A one-dimensional cluster ABCD with contact forces

The real line holds one particle A of mass 5, one particle B of mass 5, one particle C of mass 2 and one particle D of mass 5. H = Σpᵢ²/2mᵢ + Σgᵢⱼδ(xᵢ − xⱼ) over six pairs (ħ = 1), where g(AB) = 0, g(AC) = 1, g(AD) = −4, g(BC) = −1, g(BD) = −2 and g(CD) = −1. Is ABCD stable, and where is the bottom E of its spectrum?

Decimal bounds, including those on the margin of stability, are rounded outwards (lower ones down, upper ones up). Percentages come from the printed bounds.

A pair of reduced mass μ has the cusp exp(−κ|x|), with κ = −μg: κ(AB) = 0 × 5/2 = 0, κ(AC) = −1 × 10/7 = −10/7, κ(AD) = 4 × 5/2 = 10, κ(BC) = 1 × 10/7 = 10/7, κ(BD) = 2 × 5/2 = 5 and κ(CD) = 1 × 10/7 = 10/7. So AD is bound at −½ × 10 × 4 = −20, BC is bound at −½ × 10/7 × 1 = −5/7, BD is bound at −½ × 5 × 2 = −5 and CD is bound at −½ × 10/7 × 1 = −5/7.

Hall–Post: the internal kinetic energy is the sum of the pairs' relative ones with weights (mᵢ + mⱼ)/17, and each weight divides that pair's energy. Dropping the AC repulsion leaves E ≥ −20/(10/17) − (5/7)/(7/17) − 5/(10/17) − (5/7)/(7/17) = −4505/98 ≥ −45.9694.

Barta: E is at least the least Hψ/ψ of any positive ψ. The product ψ of the six cusps cancels every δ, and decays in each gap at the rate a = Σκ of the pairs spanning it. With vᵢ = −∂ᵢ ln ψ/mᵢ, the twelve orderings up to reflection have
ordering | a | v | Hψ/ψ = −Σ½mv² | probability, rounded to sum to 1
ABCD | 60/7, 15, 115/7 | −12/7, −9/7, −5/7, 23/7 | −1910/49 | 0.0082
ABDC | 60/7, 15, 10/7 | −12/7, −9/7, 19/7, 5/7 | −1490/49 | 0.0940
ACBD | 60/7, 90/7, 115/7 | −12/7, −15/7, −5/7, 23/7 | −1970/49 | 0.0095
ACDB | 60/7, 90/7, 45/7 | −12/7, −15/7, 9/7, 9/7 | −990/49 | 0.0244
ADBC | 60/7, 5, 10/7 | −12/7, 5/7, 5/7, 5/7 | −510/49 | 0.2819
ADCB | 60/7, 5, 45/7 | −12/7, 5/7, −5/7, 9/7 | −650/49 | 0.0626
BACD | 45/7, 15, 115/7 | −9/7, −12/7, −5/7, 23/7 | −1910/49 | 0.0109
BADC | 45/7, 15, 10/7 | −9/7, −12/7, 19/7, 5/7 | −1490/49 | 0.1253
BCAD | 45/7, 5, 115/7 | −9/7, 5/7, −16/7, 23/7 | −2190/49 | 0.0327
BDAC | 45/7, 90/7, 10/7 | −9/7, −9/7, 16/7, 5/7 | −1070/49 | 0.1462
CABD | 10/7, 90/7, 115/7 | −5/7, −16/7, −5/7, 23/7 | −2050/49 | 0.0572
CBAD | 10/7, 5, 115/7 | −5/7, −5/7, −16/7, 23/7 | −2050/49 | 0.1471
The least value, in BCAD, proves E ≥ −2190/49 ≥ −44.6939. The probabilities go as 1/Πa, and averaging with their unrounded values gives E ≤ −73005/2891 ≤ −25.2525.

The v need not be a gradient. Squaring ∂ᵢ + mᵢvᵢ proves E ≥ −max Σ½mv² whenever the separation speeds of two neighbours, before and after their exchange, add up to at least −2g: 0 for AB, −2 for AC, 8 for AD, 2 for BC, 4 for BD and 2 for CD. The optimum rounds to this, with v reversed and negated in mirror images.
ordering | v | Σ½mv²
ABCD | −1.36, −1.13, −0.69, 2.75 | 27.1986
ABDC | −1.75, −1.13, 2.48, 1.04 | 27.3061
ACBD | −1.23, −2.15, −0.59, 2.69 | 27.36525
ACDB | −2.02, −2.33, 1.12, 1.84 | 27.2299
ADBC | −2.76, 0.92, 1.31, 1.33 | 27.21915
ADCB | −2.63, 1.12, −0.33, 1.65 | 27.3434
BACD | −1.08, −1.31, −0.93, 2.77 | 27.2534
BADC | −1.12, −1.74, 2.52, 0.82 | 27.2534
BCAD | −1.14, 0.69, −1.69, 2.56 | 27.24935
BDAC | −1.67, −1.21, 2.53, 0.84 | 27.34035
CABD | −0.57, −1.65, −0.83, 2.71 | 27.21365
CBAD | −0.94, −0.77, −1.59, 2.73 | 27.31835
In CBAD, for instance, CB has 0.17 + 1.83 = 2 with BCAD, BA has −0.82 + 0.82 = 0 with CABD and AD has 4.32 + 3.68 = 8 with CBDA. Hence E ≥ −27.36525.

For an upper bound, let the rate in a gap depend freely on the two groups that it separates: a = 11.1 for A–BCD, 7 for B–ACD, 1.8 for C–ABD, 14.7 for D–ABC, 14.9 for AB–CD, 13.1 for AC–BD and 6.6 for AD–BC.
ordering | probability | v | Σ½mv² | contacts Σga
ABCD | 0.0112 | −2.22, −0.76, 0.1, 2.94 | 35.38 | −14.9 − 14.7 = −29.6
ABDC | 0.0911 | −2.22, −0.76, 2.62, 0.9 | 31.74 | −29.8 − 1.8 = −31.6
ACBD | 0.0127 | −2.22, −1, −0.32, 2.94 | 35.19 | 11.1 − 13.1 − 29.4 = −31.4
ACDB | 0.0266 | −2.22, −1, 1.22, 1.4 | 21.94 | 11.1 − 13.1 − 14 = −16
ADBC | 0.2057 | −2.22, 0.9, 0.96, 0.9 | 17.46 | −44.4 − 13.2 − 1.8 = −59.4
ADCB | 0.0529 | −2.22, 0.9, −0.2, 1.4 | 19.29 | −44.4 − 6.6 − 7 = −58
BACD | 0.0177 | −1.4, −1.58, 0.1, 2.94 | 32.76 | 14.9 − 14.7 = 0.2
BADC | 0.1444 | −1.4, −1.58, 2.62, 0.9 | 29.11 | −59.6 − 1.8 = −61.4
BCAD | 0.0399 | −1.4, 0.2, −1.62, 2.94 | 33.11 | −7 + 6.6 − 58.8 = −59.2
BDAC | 0.1643 | −1.4, −1.22, 2.26, 0.9 | 22.20 | −14 − 52.4 + 1.8 = −64.6
CABD | 0.0782 | −0.9, −2.26, −0.32, 2.94 | 35.44 | 1.8 − 29.4 = −27.6
CBAD | 0.1553 | −0.9, −0.96, −1.62, 2.94 | 31.28 | −1.8 − 58.8 = −60.6
The unrounded entries give E ≤ −26.4167, and sums of 3, 8 and 24 such functions give −26.5048, −26.6619 and −26.7259 (0.82 s).

Against E ≤ −26.7259, relative gaps are 72% for Hall–Post, 67% for Barta and 2.1% for the unrounded v, whose bound is −27.2781 (20 ms). Dropping the AC repulsion lowers that to −28.951. Uncertified, the optimum's multipliers (and the trial state) give probability 0.156 (0.188) to ADBC, 0.156 (0.165) to BDAC and 0.158 (0.158) to CBAD, the trial state's three likeliest orderings, while ⟨δ⟩ is 3.75 (4.17) for AB, 1.19 (1.30) for AC, 10.10 (10.09) for AD, 1.79 (1.69) for BC, 5.94 (5.58) for BD and 1.69 (1.59) for CD.

The same bound on the fragments gives thresholds of at least −26.2025 for C + ABD, −145/7 for AD + BC, at least −20.0242 for B + ACD, at least −7.6019 for A + BCD, −5 for AC + BD, at least −0.7143 for D + ABC and −5/7 for AB + CD. So ABCD is stable, by at least 0.5234, or about 2.0% of |E|.